Slowest relaxation of a stirred mixture of 3 species

N particles react by
2A ⇌ 2B, k = 4 forward, 1 back
2A ⇌ B + C, k = 6 forward, 1 back
A + B ⇌ A + C, k = 3 forward, 2 back
A + C ⇌ 2B, k = 4 forward, 3 back
A + C ⇌ B + C, k = 2 forward, 1 back
2B ⇌ 2C, k = 9 forward, 4 back
at rates k·nn′/N, or k·n(n − 1)/N for like reactants. Bound the master equation's least nonzero decay rate Δ, over all compositions, as N → ∞.

All bounds are rounded outwards (lower ones down, upper ones up). The percentage width comes from the printed bounds.

Write dp/dt = −Hp/N. Detailed balance holds at A:B:C = 1:2:3, so H is similar to a sum of positive terms hᵢⱼ, one for each pair of particles. Two particles: H = [[20,0,0,−2,−1,0], [0,3,−2,0,0,0], [0,−3,8,−6,−1,0], [−8,0,−4,26,0,−8], [−12,0,−2,0,2,0], [0,0,0,−18,0,8]] on AA,AB,AC,BB,BC,CC. So a pair term has norm at most 33.749.

Upper bounds. The fractions obey a′ = −20a² − 6ac + 5b² + 3bc, b′ = 14a² − 3ab + 12ac − 26b² − 2bc + 8c², c′ = 6a² + 3ab − 6ac + 21b² − bc − 8c². Near an equilibrium, linear observables are eigenfunctions up to an error of order 1/√N, so each nonzero eigenvalue x of the linearized dynamics is at least Δ. Its matrix is minus the Jacobian. For example, by composition A:B:C,
1:2:3 has [[58,−29,0], [−58,113,−56], [0,−84,56]]/6, x(6x² − 227x + 1624) = 0, so Δ ≤ 9.580.

Lower bounds. H² sums products of pair terms that coincide (≥ 0), share one particle (T) or are disjoint (R ≥ 0). If T + tR ≥ κH for n particles and some fixed t, averaging over the n-subsets of N particles gives T + tR(n − 3)/(N − 3) ≥ κH(N − 2)/(n − 2). For large N the left side is at most H², so Δ ≥ κ/(n − 2). For n = 3, κ is the least generalized eigenvalue away from the zero mode. On the class of connected states on which H acts:
AAA,AAB,AAC,ABB,ABC,ACC,BBB,BBC,BCC,CCC: H = [[60,0,0,−2,−1,0,0,0,0,0], [0,26,−4,0,0,0,−6,−2,0,0], [0,−6,36,−6,−1,0,0,−2,−2,0], [−24,0,−8,32,−2,−8,0,0,0,0], [−36,0,−4,−6,13,−4,−18,−2,0,0], [0,0,0,−18,−3,24,0,−6,−2,0], [0,−8,0,0,−4,0,78,0,−8,0], [0,−12,−8,0,−2,−8,0,30,0,−24], [0,0,−12,0,0,−4,−54,0,12,0], [0,0,0,0,0,0,0,−18,0,24]], T = [[2400,0,0,−86,−47,4,18,2,0,0], [0,314,−188,12,20,16,−348,−60,40,48], [0,−282,792,−198,−23,8,162,−26,−52,0], [−1032,24,−264,386,−24,−168,0,64,32,0], [−1692,120,−92,−72,180,−40,−1026,−46,108,48], [108,72,24,−378,−30,388,162,−114,−52,0], [144,−464,144,0,−228,48,4056,0,−448,0], [72,−360,−104,192,−46,−152,0,528,8,−480], [0,360,−312,144,162,−104,−3024,12,364,0], [0,216,0,0,36,0,0,−360,0,384]], κ = 0.1933
So Δ ≥ 0.193.

Lower bounds on Δ as n grows. Knabe's version uses only the n-particle gap ε and the pair term's norm, and the other columns are κ/(n − 2):
n | largest matrix | gap ε of H ≥ | Knabe (ε − 33.749)/(n − 2) | t = 0 | t = 1 | t = 100 | seconds
3 | 10 | 5.755 | none | 0.193 | 0.193 | 0.193 | 0.02
4 | 15 | 11.58 | none | 3.19 | 4.51 | 9.35 | 0.04
5 | 21 | 19.37 | none | 3.72 | 5.69 | 9.493 | 0.03
7 | 36 | 40.81 | 1.4122 | 3.76 | 7.38 | 9.540 | 0.03
10 | 66 | 80.97 | 5.90 | 3.80 | 8.20 | 9.558 | 0.04
15 | 136 | 129.2 | 7.34 | 3.84 | 8.73 | 9.567 | 0.09
25 | 351 | 225.3 | 8.32 | 3.86 | 9.10 | 9.5732 | 0.6

So 9.5732 ≤ Δ ≤ 9.580, a width of 0.071% of the upper bound. A worst state (uncertified) at n = 25, t = 100 has mean composition 19:32:49%, against 17:33:50% for the best equilibrium above.